Onsager's lower bound for Fm⁷⁶⁺

Fm⁷⁶⁺ (chromium-like fermium) has 24 electrons and a fixed nucleus, with H = Σᵢ(−½∇ᵢ² − 100/rᵢ) + W (continuum, nonrelativistic, atomic units), where W sums 1/rᵢⱼ over 276 pairs. Bound its lowest energy E by replacing W with a one-electron potential.

Bounds are rounded outwards (lower ones down, upper ones up). Gaps and percentages come from the printed numbers.

The Hartree–Fock determinant [Ar] 3d⁶ ⁵D gives E ≤ −25013. Its repulsion, 2633, is a spherical Hartree energy of 2907 less X = 274 for exchange and self-interaction. Dropping W leaves hydrogenic shells with 2, 8 and 14 electrons, so E ≥ −100²(2/2 + 8/8 + 14/18) ≥ −27778.

Smear each electron into a unit cloud ∝ exp(−|x − xᵢ|²/s²). By Newton's theorem two clouds repel by at most 1/rᵢⱼ, and the 24 clouds minus any screening charge σ have positive Coulomb energy, a square that we drop. If σ is a sum of Gaussians with charges q and radii a,

W ≥ Σᵢu(rᵢ) − D,  u(r) = Σq erf(r/√(a² + s²))/r − 1/(√(2π)s),  D = ΣΣqq′/√(π(a² + a′²)).

The electrons are now independent, so E is at least the sum of the 24 lowest levels of −½∇² − 100/r + u, less D. One Gaussian, with q = 22.3, a = 0.077 and s = 0.028, makes u = 22.3 erf(r/√0.006713)/r − 1/(0.028√(2π)) and D = 22.3²/(0.077√(2π)) ≤ 2576.50. Sturm counts bound the levels from below, per electron: 1s² −4711.58, 2s² −1007.76, 2p⁶ −995.11, 3s² −405.87, 3p⁶ −396.68, 3d⁶ −375.37, so E ≥ −22853.38 − 2576.50 ≥ −25430.

Mean radii run from 0.015 to 0.15, so let each electron take, at each r, the allowed s that makes u largest. Each row refits the parameters (the first four rows start from the later ones), and its gap is measured from −25013.

Gaussians in σ | total charge | allowed widths | E ≥ | gap | gap/X | seconds
1 | 22.3 | 0.028 | −25430 | 417 | 1.52 | 0.6
3 | 23.8 | 0.026 | −25384 | 371 | 1.35 | 0.5
3 | 23.93 | 0.017, 0.043 | −25301 | 288 | 1.05 | 0.6
3 | 24.2 | 0.014, 0.025, 0.049 | −25282 | 269 | 0.982 | 0.6
1 | 21.3 | all | −25355 | 342 | 1.25 | 0.4
2 | 23.8 | all | −25266 | 253 | 0.923 | 0.5
3 | 23.8 | all | −25261 | 248 | 0.905 | 2

Of the first row's gap, more Gaussians alone remove 11%, free widths alone 18%, and both 41%.

With the single width 0.026, (q, a) = (1.3, 0.027), (5.6, 0.044), (16.9, 0.11) gives D ≤ 2624.52 and, per electron, the lower bounds 1s² −4691.98, 2s² −1006.36, 2p⁶ −990.68, 3s² −402.62, 3p⁶ −393.76, 3d⁶ −375.12, so E ≥ −22759.28 − 2624.52 ≥ −25384.

The last row's (q, a) = (1.9, 0.015), (6.8, 0.045), (15.1, 0.12) gives D ≤ 2743.06 (the unrounded sum of self-energies near 96.0, 410, 758 and cross terms near 307, 268, 904). At a few radii, with one term for each Gaussian and the smeared electron's self-energy last, adding the terms as rounded:

r | best s | u(r) | screened charge 100 − ru
0.01 | 0.011 | 105 + 163 + 141 − 36 = 373 | 96.3
0.02 | 0.013 | 80 + 154 + 140 − 31 = 343 | 93.1
0.05 | 0.023 | 37.6 + 114.0 + 132.0 − 17.3 = 266.3 | 86.7
0.1 | 0.039 | 19.0 + 66.8 + 111.4 − 10.2 = 187.0 | 81.3
0.2 | 0.076 | 9.5 + 34.0 + 72.0 − 5.2 = 110.3 | 77.9

Its lowest levels, beside those of the bare nucleus:

subshell | electrons | −100²/2n² | level ≥ | running sum
1s | 2 | −5000 | −4642.27 | −9284.54
2s | 2 | −1250 | −999.12 | −11282.78
2p | 6 | −1250 | −979.71 | −17161.04
3s | 2 | −556 | −396.90 | −17954.84
3p | 6 | −556 | −388.07 | −20283.26
3d | 6 | −556 | −372.32 | −22517.18

So E ≥ −22517.18 − 2743.06 ≥ −25261, and the gap of 248 is 0.99% of the upper bound's size and 9.4% of the repulsion. Deleting each Gaussian in turn, without refitting, costs 85, 423 and 767.

Evaluating each step in the determinant splits the gap (uncertified):

source | first row | last row
smearing | 210.0 | 111.2
square: clouds about their spherical mean | 160.4 | 134.6
square: that mean minus σ | 42.3 | 0.3
the rest: orbital relaxation, mesh and rounding | 4.3 | 1.9

The hole energy, u minus the potential of σ, stands in for exchange. Per electron:

orbital | ⟨r⟩ | s there | exchange | hole energy | ratio
1s | 0.015 | 0.012 | −35.2 | −53.7 | 1.5
2s | 0.063 | 0.027 | −14.0 | −24.6 | 1.8
2p | 0.053 | 0.024 | −14.0 | −27.6 | 2.0
3s | 0.15 | 0.056 | −6.61 | −12.3 | 1.9
3p | 0.14 | 0.052 | −6.33 | −13.2 | 2.1
3d | 0.12 | 0.045 | −6.77 | −14.2 | 2.1

Summed over the determinant's electrons, hole energies overshoot exchange by 37, 103 and 97 in shells n = 1, 2 and 3. The gap is 67% of the 3d orbital's binding energy, 368.